Ground-space overlaps and the gap of a 4-state chain with a matrix-product ground state

On an infinite chain with the states |0⟩, |1⟩, |2⟩, |3⟩, Ω has amplitudes ⋯A(s₁)A(s₂)⋯, where
A(0) = [[1,−2], [−2,−1]]
A(1) = [[0,2], [0,1]]
A(2) = [[1,−1], [1,2]]
A(3) = [[2,1], [−1,0]]
In H = Σhᵢ, each h projects 2 adjacent sites on the kernel of their density matrix in Ω. Bound the bulk gap Δ.

All bounds are rounded outwards (lower ones down, upper ones up). Percentages come from the printed bounds.

The entries of A(s₁)A(s₂) give the 2-site states that occur in Ω:
(1,1): 5|00⟩ − |02⟩ + 4|03⟩ − 4|10⟩ + 2|12⟩ − 2|13⟩ + 3|20⟩ + 3|23⟩ + 3|32⟩ + 3|33⟩
(1,2): −5|02⟩ + |03⟩ − 2|10⟩ + 2|11⟩ + 4|12⟩ − |20⟩ + |21⟩ − 3|22⟩ + |23⟩ − 5|30⟩ + 5|31⟩ + 2|33⟩
(2,1): −3|02⟩ − 3|03⟩ − 2|10⟩ + |12⟩ − |13⟩ − 3|20⟩ + 3|22⟩ − |30⟩ − |32⟩ − 2|33⟩
(2,2): 5|00⟩ − 5|01⟩ − 2|03⟩ − |10⟩ + |11⟩ + 2|12⟩ − 4|20⟩ + 4|21⟩ + 3|22⟩ + |23⟩ + 2|30⟩ − 2|31⟩ + |32⟩ − |33⟩
They span 4 of 16 dimensions. Products of length 1 span all 2×2 matrices and 2 sites have exactly 4 zero-energy states. So on any longer stretch those differ only by their end indices, and Ω is the infinite chain's only one.

Lower bounds. Let εₘ be the least nonzero level of m consecutive terms with open ends. Terms more than 1 apart commute, so their products are ≥ 0, and ‖h‖ ≤ 1. Squaring the block and adding its translates, as Knabe did, then gives Δ ≥ (mεₘ − 1)/(m − 1). Gosset and Mozgunov's weights j(m + 1 − j) on the terms give (25/21)(ε₄ − 1/5) at m = 4. A semidefinite program also finds a γ for which H² − γH splits into positive m-term pieces and positive distant products, so Δ ≥ γ.
m | largest matrix | εₘ ≥ | Knabe | Gosset–Mozgunov | unknowns in the program | γ | seconds
2 | 64 | 0.5165 | 0.033 | 0.033 | 78 | 0.101 | 0.05
3 | 256 | 0.3596 | 0.0394 | 0.0827 | 1830 | 0.138 | 3
4 | 1024 | 0.2827 | 0.0436 | 0.0984 | – | not run | 0.9

The transfer map E(X) = ΣA(s)XA(s)ᵀ is [[6,−1,−1,10], [−3,1,2,2], [−3,2,1,2], [6,4,4,6]] on X₁₁,X₁₂,X₂₁,X₂₂. From (x + 1)(x − 13)(x² − 2x − 36) = 0 its top eigenvalue is λ = 13, with left eigenvector L = [[18,11], [11,32]] and right R = [[6,−1], [−1,4]]. The next in modulus is 7.08, so the correlation length is 1.65.

Inner products of n-site ground states are entries of Eⁿ:
E²: [[102,31,31,116], [−15,16,15,−12], [−15,15,16,−12], [48,30,30,112]]
E³: [[1122,455,455,1840], [−255,13,14,−160], [−255,14,13,−160], [780,490,490,1272]]
E⁴: [[15042,7603,7603,24080], [−2571,−344,−345,−3456], [−2571,−345,−344,−3456], [9372,5778,5778,17392]]
They fix δ = ‖G_XY G_YZ − G_XYZ‖, where G projects on the zero-energy states of adjacent stretches X, Y, Z. Following Fannes, Nachtergaele and Werner, cover the chain by blocks XY of m terms, s = |X| = |Z| sites apart. Each is at least εₘ(1 − G), and those projectors add up to an operator with gap at least 1 − 2δ. Averaging over the s placements gives Δ ≥ (s/m)εₘ(1 − 2δ):
2+1+2 sites: δ ≤ 0.55, no bound
2+2+2 sites: δ ≤ 0.305, Δ ≥ (2/3)·0.3596·0.39 ≥ 0.0934
3+2+3 sites: δ ≤ 0.312, Δ ≥ (3/4)·0.2827·0.376 ≥ 0.0797
Nachtergaele's martingale method instead sorts an excitation by the leftmost site Z at which it leaves the ground space. If YZ has n sites and m terms, X is infinite and δ√n < 1, then Δ ≥ εₘ(1 − δ√n)²/m:
∞+2+1 sites: δ ≤ 0.273, δ√3 ≤ 0.473, Δ ≥ 0.5165·0.527²/2 ≥ 0.0717
∞+3+1 sites: δ ≤ 0.151, δ√4 ≤ 0.302, Δ ≥ 0.3596·0.698²/3 ≥ 0.0583
∞+4+1 sites: δ ≤ 0.0826, δ√5 ≤ 0.185, Δ ≥ 0.2827·0.815²/4 ≥ 0.0469

One site has density matrix [[1082,−531,−383,126], [−531,592,143,148], [−383,143,726,122], [126,148,122,382]]/2782. A single mode Σₓe^(ikx)(Oₓ − ⟨O⟩)Ω is orthogonal to Ω, so Δ is at most its energy f/S, where f and S are the Fourier sums over all x of ⟨O₀†HOₓ⟩ and of the connected Cₓ = ⟨O₀†Oₓ⟩. Cₓ and S come from unrounded values. The 9 best distinct bounds from the |s⟩⟨t|, with k the best multiple of π/2 or π/3 for each O:
O | ⟨O⟩ | C₀, C₁, C₂ | f | k | S | Δ ≤
|0⟩⟨1| | −0.191 | 0.176, −0.0215, 0.0141 | 0.253 − 0.0396 cos k | π | 0.257 | 1.14
|0⟩⟨2| | −0.138 | 0.242, 0.0329, 0.0401 | 0.282 + 0.00707 cos k | 0 | 0.457 | 0.633
|0⟩⟨3| | 63/1391 | 0.135, 0.00387, 0.0226 | 0.143 − 0.0142 cos k | 0 | 0.221 | 0.583
|1⟩⟨1| | 0.213 | 0.168, −0.0289, 0.0126 | 0.222 − 0.0181 cos k | π | 0.265 | 0.907
|1⟩⟨2| | 11/214 | 0.258, 0.0483, 0.0100 | 0.361 + 0.0599 cos k | 0 | 0.404 | 1.05
|2⟩⟨0| | −0.138 | 0.370, 0.0329, 0.0401 | 0.4705 + 0.01052 cos k | 0 | 0.5846 | 0.823
|2⟩⟨1| | 11/214 | 0.210, 0.0483, 0.0100 | 0.2539 + 0.05056 cos k | 0 | 0.3556 | 0.857
|2⟩⟨3| | 61/1391 | 0.135, 0.0221, −0.00215 | 0.179 + 0.0284 cos k | 0 | 0.175 | 1.19
|3⟩⟨3| | 0.137 | 0.118, 0.00874, 0.00362 | 0.169 + 0.0110 cos k | 0 | 0.153 | 1.18
Optimizing a plane wave of one tensor that replaces the A's on 1, 2, 3, 4 sites (12, 48, 192, 768 parameters, 3 s) gives Δ ≤ 0.158, 0.156, 0.156, 0.156 at k = 0.

So 0.138 ≤ Δ ≤ 0.156, a width of 12% of the upper bound. Overlapping blocks reach 60% of the upper bound, and the martingale method 46%.